A lower bound from overlapping impurity models for a 12-site piece of the triangular lattice in the Hubbard model

The sites, with one orbital each, lie on a triangular grid:

   1
 2   3       4
   5   6   7   8
 9      10
  11  12

The 17 nearest-neighbour bonds are 1–2–3, 5–6–7–8, 11–12, 1–3, 2–5, 3–5, 3–6, 4–7, 4–8, 5–9, 6–10, 7–10, 9–11 and 10–12. The Hamiltonian is H = −t Σ hᵢⱼ + U Σ nᵢ↑nᵢ↓, where hᵢⱼ = Σσ (c†ᵢσ cⱼσ + h.c.) hops along a bond. Here t = 1 and U = 2, so energies are in units of t.

We bound E₀, the lowest energy of this finite lattice model with 14 electrons, by writing H as small impurity models plus free electrons.

Bounds are rounded outwards (lower ones down, upper ones up). Gaps and their percentages come from the printed numbers.

The one-electron levels are −3.249, −2.381, −1.600, −1.028, −0.697, 0.536, 0.649, 1, 1.157, 1.666, 1.801 and 2.146, so 14 free electrons close a shell below a gap of 0.351. The best determinant found, with Sᶻ = 1, gives −7.347 and a Lanczos vector of spin 0 over 627,264 determinants gives E₀ ≤ −7.943. The difference, 0.596, serves as the correlation energy.

Let P be the spin-summed density matrix of free electrons at a temperature τ. For τ = 2, the best of seven tried for single sites, the chemical potential is 0.83 and the occupations, each rounded from its full value, are 1.77, 1.67, 1.54, 1.43, 1.36, 1.07, 1.04, 0.96, 0.92, 0.79, 0.76 and 0.68. In P, site i is tied to just one other orbital, its bath fᵢ ∝ Σ Pᵢⱼcⱼ over j ≠ i. Since 2n↑n↓ = (n − 1)² + (n − 1), we take from H, for each site, the two-orbital piece (nᵢ − 1)² − vΣσ(c†ᵢσfᵢσ + h.c.) + a(nᵢ − 1) + b(Σσ f†ᵢσfᵢσ − 1), with fᵢ normalized. What remains has no interaction, and the lowest energies of all the parts add up to a lower bound, although the fᵢ overlap. A piece's lowest energy is taken over all electron numbers. Below, fᵢ is row i of 100P, rounded and without its smallest entries, for the first of the equivalent sites; v, a and b are tuned; and the slack is the piece's mean in the symmetry-averaged trial state less its bound.

sites | fᵢ ∝ | v | a | b | energy ≥ | slack
1 | 21c₂ + 21c₃ − 3c₅ − 2c₆ | 0.49 | −0.91 | −0.34 | −0.6601 | 0.066
2 | 21c₁ + 20c₃ + 20c₅ − 3c₆ | 0.53 | −0.79 | −0.39 | −0.6998 | 0.082
3 | 21c₁ + 20c₂ + 20c₆ + 19c₅ − 2c₉ | 0.77 | −0.78 | −0.68 | −1.1219 | 0.048
4, 8 | 22c₈ + 21c₇ − 2c₆ − 2c₁₀ | 0.54 | −0.66 | −0.41 | −0.7009 | 0.119
5 | 22c₉ + 20c₂ + 20c₆ + 19c₃ − 3c₁ | 0.66 | −0.83 | −0.53 | −0.9271 | 0.058
6 | 21c₇ + 21c₁₀ + 20c₃ + 20c₅ − 3c₂ − 2c₁ − 2c₄ − 2c₈ | 0.63 | −0.72 | −0.51 | −0.8631 | 0.059
7 | 21c₄ + 21c₆ + 21c₈ + 21c₁₀ | 0.75 | −0.61 | −0.7 | −1.0825 | 0.077
9 | 23c₁₁ + 22c₅ − 2c₃ | 0.5 | −0.94 | −0.34 | −0.6815 | 0.070
10 | 22c₁₂ + 21c₆ + 21c₇ − 2c₄ − 2c₈ | 0.59 | −0.78 | −0.46 | −0.8010 | 0.069
11 | 23c₉ + 23c₁₂ | 0.51 | −0.89 | −0.36 | −0.6866 | 0.074
12 | 23c₁₁ + 22c₁₀ | 0.51 | −0.96 | −0.35 | −0.7016 | 0.057

The 12 pieces add up to at least −9.627. H's one-body matrix less theirs has eigenvalues e = 0.7738, 0.8143, 0.9365, 0.9429, 1.0948, 1.1032, 1.1071, 1.1087, 1.3765, 1.7288, 1.7982 and 2.2252, and the remainder is Σ e(n − 1) over those orbitals, plus (U/2)(14 − 12) = 2. With 14 electrons Σ e(n − 1) is at least −1.465, so E₀ ≥ 2 − 1.465 − 9.627 = −9.092. The 12 pieces' slacks add up to 0.898, which is 78% of the 1.149 between this and the upper bound. The pieces take so much hopping that the gap at the Fermi level shrinks from 0.351 to almost nothing in the remainder.

With P unrounded, τ sets how far the baths reach. A piece can also be a bond with its baths (orthogonalized to it and each other), any one-body terms and tuned shares of U. Each bound is found and verified in about 0.3 s for sites and 1.8 s for bonds, and gaps are shares of the correlation energy.

τ | neighbours' share of Σ Pᵢⱼ², i ≠ j | E₀ ≥ from 12 sites | gap | E₀ ≥ from 17 bonds | gap
0.1 | 74% | −9.755 | 304% | −8.782 | 141%
0.2 | 81% | −9.540 | 268% | −8.669 | 122%
0.3 | 85% | −9.368 | 239% | −8.636 | 116%
0.5 | 90% | −9.119 | 197% | −8.638 | 117%
0.7 | 94% | −9.068 | 189% | −8.651 | 119%
1 | 97% | −9.035 | 183% | −8.665 | 121%
2 | 99% | −9.034 | 183% | −8.718 | 130%

Without baths, the bounds and gaps are −11.431 (585%) for sites, −10.719 (466%) for bonds, −9.377 (241%) for triples and −9.062 (188%) for connected sets of four. At best, −8.636 ≤ E₀ ≤ −7.943. At other U, the best of those temperatures give:

U | best determinant | E₀ ≤ | τ | E₀ ≥ from sites | gap | τ | E₀ ≥ from bonds | gap
0.5 | −13.4427 | −13.4899 | 0.1 | −13.6747 | 392% | 0.1 | −13.5571 | 142%
1 | −11.354 | −11.542 | 1 | −12.096 | 295% | 0.2 | −11.801 | 138%
4 | −0.576 | −1.878 | 1 | −3.741 | 143% | 1 | −3.026 | 88%
8 | 9.412 | 8.074 | 2 | 5.282 | 209% | 1 | 6.478 | 119%